Hydrogen in a spherical cavity: local-energy bounds

In atomic units, H = −½∇² − 1/r acts in the 3D continuum region r < 4, with ψ = 0 at r = 4. Bound E, the second level with ℓ = 2, from both sides. Levels are counted within that sector.

Bounds, including intermediate ones, are rounded outwards (lower ones down, upper ones up). Gaps and shortfalls come from the printed numbers.

Removing the wall at r = 4 lowers every level, to the Coulomb level n = 2 + 2 = 4, so E ≥ −1²/(2·4²) = −0.03125. A share 0.15 of the kinetic energy holds −1/r above its level n = 3, −(1/18)/0.15. The other 0.85 sees the empty cavity, whose second level exceeds 2.584, so E ≥ 0.85·2.584 − (1/18)/0.15 ≥ 1.826. The tangent 1/r ≤ (9/8)/r² + 2/9 turns the empty cavity's Bessel order 5/2 into 2. That function's second positive zero exceeds 8.417, so E ≥ 8.417²/32 − 2/9 ≥ 1.991.

Put r = 4x and write the radial function as r² f(x). On 0 < x < 1,
  Hf = [−x f″ − 6f′ − 8f]/(32x).
The boundary condition is f(1) = 0. Any such f with one simple node and a bounded local energy e = Hf/f is the second eigenfunction of H − e, with eigenvalue 0, so E lies between the extremes of e. The node is put at x = 8/13. For e to stay finite, f needs f′(0) = −(4/3)f(0) (the cusp), f″(1) = −6f′(1) and f″(8/13) = −(39/4)f′(8/13).

The simplest choice is f = 864768 − 1153024x − 5207904x² + 13310551x³ − 10792509x⁴ + 2978118x⁵ = (1 − x)(8 − 13x)(108096 + 139624x − 460131x² + 229086x³). Then e = (2566714 − 1943313x − 458172x²)/(864768 + 1116992x − 3681048x² + 1832688x³), which is least at x = 1 and greatest at x = 0, so 1.23 ≤ E ≤ 2.97.

Degree 7 allows:
  f = (1 − x)(8 − 13x)(576 + 744x − 1347x² − 2039x³ + 3323x⁴ − 1157x⁵) = 4608 − 6144x − 18912x² + 21647x³ + 51892x⁴ − 105546x⁵ + 67496x⁶ − 15041x⁷,
  f′ = −6144 − 37824x + 64941x² + 207568x³ − 527730x⁴ + 404976x⁵ − 105287x⁶,
  f″ = −37824 + 129882x + 622704x² − 2110920x³ + 2024880x⁴ − 631722x⁵,
  32x·Hf = 313920x − 368232x² − 2041288x³ + 4862164x⁴ − 3610368x⁵ + 723476x⁶ + 120328x⁷,
  e = (9810 + 14244x − 42341x² + 17651x³ + 2314x⁴)/(4608 + 5952x − 10776x² − 16312x³ + 26584x⁴ − 9256x⁵).
Expand both polynomials in x^j(1 − x)^(5 − j):
j | numerator | denominator | ratio
0 | 9810 | 4608 | 2.129
1 | 63294 | 28992 | 2.183
2 | 112735 | 59112 | 1.907
3 | 74192 | 33152 | 2.238
4 | 16619 | 8480 | 1.960
5 | 1678 | 800 | 2.098
The denominators are positive, so f has no other zero and e is a weighted mean of the ratios. Rows 2 and 3 prove 1.907 ≤ E ≤ 2.238. Subdivision sharpens that to 2.057 ≤ E ≤ 2.137, with e least near x = 0.92.

Degree 10 does better:
  f = (1 − x)(8 − 13x)(2688 + 3472x − 5918x² − 7611x³ + 4103x⁴ + 14781x⁵ − 15968x⁶ + 5396x⁷ − 468x⁸) = 21504 − 28672x − 85312x² + 108526x³ + 115721x⁴ − 66858x⁵ − 384806x⁶ + 570649x⁷ − 324644x⁸ + 79976x⁹ − 6084x¹⁰,
  f′ = −28672 − 170624x + 325578x² + 462884x³ − 334290x⁴ − 2308836x⁵ + 3994543x⁶ − 2597152x⁷ + 719784x⁸ − 60840x⁹,
  f″ = −170624 + 651156x + 1388652x² − 1337160x³ − 11544180x⁴ + 23967258x⁵ − 18180064x⁶ + 5758272x⁷ − 547560x⁸,
  32x·Hf = 1423744x − 1922128x² − 5034164x³ + 2417132x⁴ + 25932060x⁵ − 44856068x⁶ + 29197784x⁷ − 7479824x⁸ + 272792x⁹ + 48672x¹⁰,
  e = (44492 + 56725x − 80714x² − 228517x³ + 341680x⁴ − 133502x⁵ + 6758x⁶ + 936x⁷)/(21504 + 27776x − 47344x² − 60888x³ + 32824x⁴ + 118248x⁵ − 127744x⁶ + 43168x⁷ − 3744x⁸).
Expand both polynomials in x^j(1 − x)^(8 − j):
j | numerator | denominator | ratio
0 | 44492 | 21504 | 2.0690
1 | 412661 | 199808 | 2.0653
2 | 1562137 | 749200 | 2.0851
3 | 2969976 | 1442568 | 2.0588
4 | 3088200 | 1495664 | 2.0648
5 | 1810695 | 870168 | 2.0809
6 | 597453 | 290312 | 2.0580
7 | 106808 | 51680 | 2.0667
8 | 7858 | 3800 | 2.0679
Rows 6 and 2, rounded outwards, prove 2.0579 ≤ E ≤ 2.0851. Subdivision sharpens that to 2.0659 ≤ E ≤ 2.0712, with e least near x = 0.90.

The next level in the sector is Δ ≈ 2.09 higher. Polynomials that share a numerical solution's node, near x = 0.6155, are fitted to flatten e about its energy. Checked exactly, they give:
degree | lower | upper | gap/Δ | seconds
7 | 2.046 | 2.093 | 0.022 | 0.01
9 | 2.0676 | 2.0694 | 8.6e-4 | 0.02
11 | 2.068391 | 2.068463 | 3.4e-5 | 0.03
13 | 2.0684243 | 2.0684261 | 8.6e-7 | 0.04

At E ≈ 2.0684 the eigenfunction's series begins 1 − 1.33x − 3.97x² + 5.00x³ + 6.18x⁴ − 7.61x⁵, and f/21504 begins 1 − 1.33x − 3.97x² + 5.05x³ + 5.38x⁴ − 3.11x⁵. The printed f of degree 10 has ⟨r⟩ ≈ 2.271, against 2.271 for the eigenfunction (both uncertified). Its bounds are 0.0025 Δ apart, while its mean energy is only 1.5e-7 Δ above E (from unrounded values). With the node held at 8/13, the fit of degree 13 gives only 2.0665 ≤ E ≤ 2.0698, a gap of 0.0016 Δ. The comparison bounds fall short of the best upper bound by 1.0 Δ (free atom), 0.12 Δ (shared kinetic energy) and 0.037 Δ (inverse-square tangent).

Local-energy bounds on the lowest level at four values of ℓ:
ℓ | lower | upper
0 | −0.4833 | −0.4832
1 | 0.1435 | 0.1436
2 | 0.6213 | 0.6214
3 | 1.1430 | 1.1431
So E lies above the lowest levels of ℓ = 0, 1, 2 and 3.